Particular solutions in a convex hexagon

The vertices are A(0, 0), B(1, 0), C(5, 1), D(5, 2), E(1, 2) and F(0, 1), anticlockwise. Enclose the lowest eigenvalues of the continuum −∇² with hard walls.

Bounds are rounded outwards (lower ones down, upper ones up), and the relative error ε is rounded up.

In polar coordinates about a corner, with θ = 0 on the next side and continuous across the polygon, write [ν] = J_ν(2.01r) sin νθ. If ν is a multiple of 180°/angle, this vanishes on both adjacent sides. The sum u of the terms below solves −∇²u = 2.01²u exactly, and is fitted to be small on the walls. Every fit starts from an accurate finite-element estimate of the level.

corner | angle | terms | r, θ at (1.8, 1.2) | value there
A | 90° | −2.89[2] − 0.18[4] | 2.163, 33.7° | −0.7525
B | 165.96° | 0.78[1.085] + 0.83[2.169] − 1.14[3.254] + 2.15[4.338] | 1.442, 42.3° | 0.4146
C | 104.04° | −0.15[1.730] + 0.81[3.460] | 3.206, 86.4° | −0.0758
D | 90° | 0.82[2] − 0.83[4] | 3.298, 14.0° | −0.2910
E | 135° | 2.13[4/3] − 0.65[8/3] + 0.34[4] | 1.131, 90.0° | 1.1358
F | 135° | 0.43[4/3] − 1.37[8/3] − 1.15[4] | 1.811, 96.3° | 0.5654

side | u at its midpoint, corner by corner | proved bound on its size along the side
AB | 0.0155 + 0.3475 − 0.1256 − 0.2293 = 0.0081 | 0.0098
BC | 0.2091 − 0.1453 − 0.1311 + 0.0768 = 0.0095 | 0.012
CD | −0.3325 − 0.0079 − 0.0205 + 0.3681 = 0.0072 | 0.0074
DE | 0.7178 + 0.0629 − 0.2275 − 0.5530 = 0.0002 | 0.0062
EF | −0.8128 + 0.5160 + 0.1744 + 0.1260 = 0.0036 | 0.014
FA | −0.2542 + 0.0165 + 0.1996 + 0.0478 = 0.0097 | 0.013

On the disc of radius 0.8 about (1.8, 1.2), the angular mean of u is 0.997 J₀(2.01r), whose square integrates to 0.997²π×0.8²(J₀² + J₁²), with J₀ = 0.451 and J₁ = 0.571 at the rim. So ‖u‖ ≥ 1.02. Then ε = (wall maximum)√area/‖u‖ ≤ 0.014√7.5/1.02 ≤ 0.038, and Moler–Payne puts a level between 2.01²/(1 ± ε), in [3.89, 4.20]. It is λ₁, since finite elements prove λ₂ ≥ 6.09. Longer sums, with the wavenumber refitted, give:

terms | relative error ε | lower | upper | time
24 | 0.0051 | 4.033 | 4.075 | 0.2 s
32 | 5.4×10⁻⁵ | 4.05355 | 4.05400 | 0.5 s
40 | 7.5×10⁻⁶ | 4.053747 | 4.053809 | 0.5 s
48 | 5.6×10⁻⁷ | 4.0537756 | 4.0537803 | 0.4 s

With one corner left out and all 40 terms placed at the others, ε is 0.030 without E (ν = 4/3), 0.019 without B (ν = 1.085), 0.013 without F (ν = 4/3), 0.00059 without C (ν = 1.730), 6.4×10⁻⁶ without D (ν = 2) and 3.8×10⁻⁶ without A (ν = 2).

Higher levels are enclosed in the same way, and numbered by finite-element bounds on their neighbours.

level | the one before ≤ | the next ≥ | ε, 48 terms | enclosure
2 | 4.06 | 8.36 | 1.5×10⁻⁶ | 6.133279 to 6.133298
3 | 6.14 | 11.0 | 4.9×10⁻⁶ | 8.441808 to 8.441892
4 | 8.45 | 13.4 | 5.1×10⁻⁵ | 11.1546 to 11.1559